Is there a gap in a qutrit chain with the moves 01 ↔ 02, 10 ↔ 20 and 12 ↔ 21?

Each site of an infinite chain has the states |0⟩, |1⟩, |2⟩, and H = Σhᵢ, where hᵢ acts on 2 consecutive sites as P₁ + P₂ + P₃ + P₄, with orthogonal projectors on
P₁: |01⟩ − 3|02⟩
P₂: 2|10⟩ + 3|20⟩
P₃: 2|12⟩ − |21⟩
P₄: the span of |00⟩, |22⟩
Bound Δ, the infimum of the positive spectrum over all finite defects and domain walls between zero-energy states.

All bounds are rounded outwards (lower ones down, upper ones up). The percentage width comes from the printed bounds, as does the percentage after “at least”, which is rounded down.

The moves conserve the count N(1) + N(2). Up to period 3, the repeating pattern on which no term acts is 1.

Upper bounds. H maps a finite defect in such patterns only to other shapes and positions of it, and any positive level among these is at least Δ (z is the Bloch phase per step, tried at ±1). A search of hundreds of defects for low levels gave these examples:
- …111 2 111… only hops, in steps of 1. On it 5H = 5 − 2z − 2z⁻¹. At z = 1 this is 1/5.
- …111 201112 111… reaches more than 1000 shapes. Keeping 3, 10, 40, 200, 1000 of them, always adding the narrowest neighbour (widths up to 6, 6, 6, 7, 9), and minimizing ⟨H²⟩/⟨H⟩, which ignores zero modes, gives Δ ≤ 1.35, 0.226, 0.1354, 0.1297, 0.1292.

On 3 sites, h₁+h₂ splits the strings on which it acts into connected classes:
000 (and 1 more with this spectrum): 2
001 002 (and 1 more with this spectrum): [[11,−3], [−3,19]]/10, eigenvalues 1, 2
010 020: [[53,21], [21,207]]/130, characteristic polynomial 130x² − 260x + 81, eigenvalues 0.386, 1.61
011 012 021 022: [[1,0,−3,0], [0,9,−4,−3], [−3,−4,11,0], [0,−3,0,19]]/10, characteristic polynomial 500x⁴ − 2000x³ + 2420x² − 840x + 1, eigenvalues 0.00119, 0.597, 1.40, 2.00
101 102 201 202: [[53,−39,60,0], [−39,157,0,60], [60,0,103,−39], [0,60,−39,207]]/130, eigenvalues 0, 1 (×2), 2
110 120 210 220: [[20,30,0,0], [30,97,−26,0], [0,−26,33,30], [0,0,30,110]]/65, characteristic polynomial 845x⁴ − 3380x³ + 3965x² − 1170x + 64, eigenvalues 0.0706, 0.334, 1.67, 1.93
112 121 211: [[4,−2,0], [−2,5,−2], [0,−2,1]]/5, eigenvalues 0, 3/5, 7/5
122 212 221: [[9,−2,0], [−2,5,−2], [0,−2,6]]/5, eigenvalues 3/5, 7/5, 2

A short certificate, checked exactly, is M = 0.15{h₁,h₂} + 0.38{h₂,h₃} + 0.47{h₃,h₄} + 0.35{h₁,h₃} + 0.65{h₂,h₄} + {h₁,h₄} + ΣᵢΣ_P aᵢ(P) Pᵢ ≥ 0, where h = ΣP:
projector | a₁, a₂, a₃, a₄ | 1 − Σa
P₁ | 0.1, 0.5, 0.4, −0.08 | 0.08
P₂ | 0, 0.17, 0.36, 0.39 | 0.08
P₃ | 0.1, 0.28, 0.42, 0.12 | 0.08
P₄ | 0.2, 0.44, 0.35, −0.07 | 0.08
The anticommutators have total weight 1 at each distance up to 3, as in H², and farther terms commute and have products ≥ 0. So the translates of M add up to at most H² − 0.08H, and Δ ≥ 0.08.

Lower bounds. Let εₘ be the least nonzero level of m consecutive terms with open ends. Terms more than 1 apart commute, so their products are ≥ 0, and ‖h‖ ≤ 1. Squaring the block and adding its translates, as Knabe did, then gives Δ ≥ (mεₘ − 1)/(m − 1), which no length below makes positive. More flexibly, a semidefinite program makes Σᵢⱼhᵢhⱼ/(m − |i − j|) − γΣhᵢ/m + Y⊗1 − 1⊗Y ≥ 0 on the block, where Y acts on the excited states of m − 1 terms, within each class of strings that they connect. Over all translates Y cancels and only distant products are missing, so H² ≥ γH and Δ ≥ γ.
m | largest matrix | εₘ ≥ | in the class of | unknowns in Y | γ | seconds
2 | 4 | 0.00119 | 011 | 5 | fails (≈ −0.35) | 0.02
3 | 8 | 0.00119 | 1011 | 46 | 0.0620 | 0.07
4 | 16 | 0.00128 | 10111 | 255 | 0.116 | 0.2
5 | 32 | 0.00129 | 101111 | 1292 | 0.1234 | 1
6 | 64 | 0.00129 | 1011111 | 6584 | 0.1265 | 55
7 | 128 | 0.00129 | 10111111 | – | not run | 0.5

What mattered at m = 5. Each version of that inequality is limited by a worst block state (uncertified), whose products at distance 0, 1, … add up to about the best γ, in units of its energy. With Y = 0 it has ≈0, 45, 52, 3, <1% of its energy on successive terms, whereas Y forces equal shares.
version | % of its energy in the leading parts of h | products by distance | γ
Y = 0 | P₁: 45, P₄: 45, P₃: 10 | 1.000, −1.287, 0.053, 0.002, ≈0 | none
no products beyond distance 1 | P₃: 62, P₂: 33, P₄: 4, P₁: 1 | 1.0000, −0.9391 | 0.0609
full | P₃: 59, P₂: 38, P₄: 2, the rest: 1 | 1.000, −0.914, 0.032, 0.005, 0.001 | 0.1234

So 0.1265 ≤ Δ ≤ 0.1292, a width of 2.1% of the upper bound. The level ε₇ ≤ 0.00130, with ≈0, 45, 52, 3, <1, ≈0, ≈0% of its energy on successive terms, lies at least 98% below Δ: the ends put it inside the bulk gap.